Anisotropic two-photon Rabi model with a Stark term: which of two sectors lies lower

A doublet (σz = ±1, σ₊ = σ₋† = |↑⟩⟨↓|) couples to an untruncated oscillator a. In units of a's quantum,
H = a†a + σz − 0.1σz a†a + 0.3(a²σ₊ + a†²σ₋) + 0.1(a†²σ₊ + a²σ₋).
E₁ is the lowest energy among the states that H connects to |0,↓⟩ (no quanta), and E₂ the same for |1,↓⟩. Enclose E₂ − E₁.

Bounds are rounded outwards (lower ones down, upper ones up), and pivots are rounded down. Gaps come from the printed numbers.

First sector. a²σ₊ annihilates |0,↓⟩, and a†²σ₊ and a†²σ₋ alternately generate |0,↓⟩, |2,↑⟩, |4,↓⟩, |6,↑⟩, |8,↓⟩, …. In this chain d(n) = ⟨n|H|n⟩ and β(n) = ⟨n−1|H|n⟩², counting sites from 0.
|4j,↓⟩: d(2j) = 4j − 1 + 0.1(4j) = 4.4j − 1, β(2j) = 0.09(4j)(4j−1).
|4j+2,↑⟩: d(2j+1) = (4j+2) + 1 − 0.1(4j+2) = 3.6j + 2.8, β(2j+1) = 0.01(4j+2)(4j+1).
Thus d = −1, 2.8, 3.4, 6.4, 7.8, 10, 12.2, 13.6, … and β = 0, 0.02, 1.08, 0.3, 5.04, 0.9, 11.88, 1.82, ….

Second sector. a²σ₊ annihilates |1,↓⟩, and a†²σ₊ and a†²σ₋ alternately generate |1,↓⟩, |3,↑⟩, |5,↓⟩, |7,↑⟩, |9,↓⟩, ….
|4j+1,↓⟩: d(2j) = (4j+1) − 1 + 0.1(4j+1) = 4.4j + 0.1, β(2j) = 0.09(4j+1)(4j).
|4j+3,↑⟩: d(2j+1) = (4j+3) + 1 − 0.1(4j+3) = 3.6j + 3.7, β(2j+1) = 0.01(4j+3)(4j+2).
Thus d = 0.1, 3.7, 4.5, 7.3, 8.9, 10.9, 13.3, 14.5, … and β = 0, 0.06, 1.8, 0.42, 6.48, 1.1, 14.04, 2.1, ….

In the first sector, ψ = (20, −1) has Σψ² = 401 and Σdψ² = −400 + 2.8 = −397.2, and the links subtract 2(20√0.02) ≥ 5.65, so ⟨H⟩ ≤ (−397.2 − 5.65)/401 ≤ −1.004. For any weight q > 0, a link can lower the energy by at most qψ(n)² + (β/q)ψ(n−1)², by a completed square. So H ≥ diag R, with R(n) = d(n) − q(n) − β(n+1)/q(n+1) and q(0) = 0. In the second sector, q(2j) = 0.625(4j+1) and q(2j+1) = 0.625(4j+3) give, for n ≥ 1,
R(2j) = 4.4j + 0.1 − 0.625(4j+1) − 0.016(4j+2) = 1.836j − 0.557,
R(2j+1) = 3.6j + 3.7 − 0.625(4j+3) − 0.144(4j+4) = 0.524j + 1.249.
Beyond site 3, R(n) ≥ R(5) = 2.297 ≥ x = 0.08, so there the pivots of H − x, eliminated inwards by p(n) = d(n) − x − β(n+1)/p(n+1), are at least q(n). From q(4) = 5.625, rounding down:
p(3): 7.22 − 6.48/5.625 → 6.068
p(2): 4.42 − 0.42/6.068 → 4.35
p(1): 3.62 − 1.8/4.35 → 3.206
p(0): 0.02 − 0.06/3.206 → 0.001
All are positive, so E₂ ≥ 0.08 > −1.004 ≥ E₁.

Conversely, for E₂, ψ = (50, −4, 1) has Σψ² = 2517 and Σdψ² = 250 + 59.2 + 4.5 = 313.7, and the links subtract 2(200√0.06 + 4√1.8) ≥ 108.7, so ⟨H⟩ ≤ (313.7 − 108.7)/2517 ≤ 0.082. For E₁, q(2j) = 4j and q(2j+1) = 0.8(4j+2) give
R(2j) = 4.4j − 1 − 4j − 0.0125(4j+1) = 0.35j − 1.0125,
R(2j+1) = 3.6j + 2.8 − 0.8(4j+2) − 0.09(4j+3) = 0.04j + 0.93.
Beyond site 3, R(n) ≥ R(4) = −0.3125 ≥ x = −1.007, and from q(4) = 8:
p(3): 7.407 − 5.04/8 → 6.777
p(2): 4.407 − 0.3/6.777 → 4.362
p(1): 3.807 − 1.08/4.362 → 3.559
p(0): 0.007 − 0.02/3.559 → 0.001
Hence 1.084 ≤ E₂ − E₁ ≤ 0.082 + 1.007 = 1.089.

With more digits, and the two gaps' sum relative to the splitting of about 1.09:
last site kept | E₁ | E₂ | both gaps/splitting | decided | time
1 | [−1.00566, −1.00525] | [0.0802, 0.0835] | 0.0034 | yes | 6 ms
2 | [−1.0056228, −1.0056172] | [0.081263, 0.081317] | 5.5e-5 | yes | 7 ms
3 | [−1.00562115, −1.00562081] | [0.0812785, 0.0812847] | 6.0e-6 | yes | 7 ms
So 1.0868993 ≤ E₂ − E₁ ≤ 1.0869059 from the last row, against 1.1 without the coupling. The last row's upper states have ⟨a†a⟩ ≈ 0.00351 and ⟨σz⟩ ≈ −0.997, against ⟨a†a⟩ ≈ 1.01 and ⟨σz⟩ ≈ −0.988 (uncertified).

With the couplings scaled by λ:
λ | E₂ − E₁
0.25 | [1.099, 1.100]
0.5 | [1.097, 1.098]
0.75 | [1.093, 1.094]
1 | [1.086, 1.087]
1.25 | [1.077, 1.078]
1.5 | [1.063, 1.064]
2 | [1.006, 1.007]